Anisotropic Rabi model: lowest level of a sector

A doublet (σz = ±1, σ₊ = σ₋† = |↑⟩⟨↓|) couples to an untruncated oscillator a. In units of a's quantum,
H = a†a + 2.5σz + 1.5(aσ₊ + a†σ₋) + 0.6(a†σ₊ + aσ₋).
Enclose the lowest energy E among the states that H connects to |0,↑⟩ (no quanta).

Bounds, which may include a small safety margin, are rounded outwards (lower ones down, upper ones up). Gaps, misses and percentage errors come from the printed numbers.

aσ₋ annihilates |0,↑⟩, and a†σ₋ and a†σ₊ alternately generate |0,↑⟩, |1,↓⟩, |2,↑⟩, |3,↓⟩, |4,↑⟩, …. In this chain d(n) = ⟨n|H|n⟩ and β(n) = ⟨n−1|H|n⟩², counting sites from 0.
|2j,↑⟩: d(2j) = 2j + 2.5, β(2j) = 0.36(2j).
|2j+1,↓⟩: d(2j+1) = (2j+1) − 2.5 = 2j − 1.5, β(2j+1) = 2.25(2j+1).
Thus d = 2.5, −1.5, 4.5, 0.5, 6.5, 2.5, 8.5, 4.5, … and β = 0, 2.25, 0.72, 6.75, 1.44, 11.25, 2.16, 15.75, ….

For any weight q > 0, a link can lower the energy by at most qψ(n)² + (β/q)ψ(n−1)², by a completed square. So H ≥ diag R, with R(n) = d(n) − q(n) − β(n+1)/q(n+1) and q(0) = 0. The weights q(2j) = 2j and q(2j+1) = 0.5(2j+1) give
R(2j) = 2j + 2.5 − 2j − 4.5 = −2,
R(2j+1) = 2j − 1.5 − 0.5(2j+1) − 0.36 = j − 2.36.
So R = −2, −2.36, −2, −1.36, −2, … and E ≥ R(1) = −2.36.

Now keep sites 0 to 6 exact. For the tail, q(2j) = 0.625(2j) and q(2j+1) = 0.625(2j+1) give
R(2j) = 2j + 2.5 − 0.625(2j) − 3.6 = 0.75j − 1.1,
R(2j+1) = 2j − 1.5 − 0.625(2j+1) − 0.576 = 0.75j − 2.701.
Beyond site 6, R(n) ≥ R(7) = −0.451 ≥ x = −2.169, so there the pivots of H − x, eliminated inwards by p(n) = d(n) − x − β(n+1)/p(n+1), are at least q(n). From q(7) = 4.375, rounding down:
p(6): 10.669 − 15.75/4.375 → 7.069
p(5): 4.669 − 2.16/7.069 → 4.363
p(4): 8.669 − 11.25/4.363 → 6.09
p(3): 2.669 − 1.44/6.09 → 2.432
p(2): 6.669 − 6.75/2.432 → 3.893
p(1): 0.669 − 0.72/3.893 → 0.484
p(0): 4.669 − 2.25/0.484 → 0.02
All are positive, so E ≥ −2.169. The state ψ = (16, −50, 11, −12, 2, −2) has Σψ² = 3029 and Σdψ² = 640 − 3750 + 544.5 + 72 + 26 + 10 = −2457.5, and the links subtract 2(800√2.25 + 550√0.72 + 132√6.75 + 24√1.44 + 4√11.25) ≥ 4103.7, so ⟨H⟩ ≤ (−2457.5 − 4103.7)/3029 ≤ −2.166.

The coupling lowers the level by S = d(1) − E ≈ 0.667. Each row is a separate certificate, whose pivots keep more digits than the worked ones.
last site kept | lower (pivots) | upper (chain cut there) | gap/S | time
1 | −2.53 | −1.99 | 0.81 | 3 ms
2 | −2.21 | −2.09 | 0.18 | 3 ms
4 | −2.1694 | −2.1641 | 0.0079 | 4 ms
5 | −2.16749 | −2.16688 | 9.1e-4 | 3 ms
7 | −2.1671354 | −2.1671281 | 1.1e-5 | 3 ms
9 | −2.167131467 | −2.167131409 | 8.7e-8 | 3 ms

The bound −2.36 misses by 29% of S, of which 48% is ⟨R⟩ − R(1) and 52% the dropped squares. Uncertified, ⟨a†a⟩ ≈ 1.05 and ⟨σz⟩ ≈ −0.747.

Second-order perturbation theory about site 1 gives −1.5 − 2.25/4 − 0.72/6 ≈ −2.1825, which is too low by 2.3% of S. Without the even links (rotating-wave approximation) the lowest level is in the pair |0,↑⟩, |1,↓⟩, at 0.5 − √(2² + 2.25) ≈ −2.0000, which is too high by 25% of S.

With the couplings scaled by λ, new round weights, and the miss and S taken from each row's upper bound:
λ | bound from the least R | E | its miss/S
0.25 | −1.5850 | [−1.5425, −1.5424] | 100%
0.5 | −1.7400 | [−1.6685, −1.6684] | 43%
1.5 | −3.210 | [−3.106, −3.105] | 6.5%
2 | −6.50 | [−4.78, −4.77] | 53%
3 | −17.75 | [−10.11, −10.10] | 89%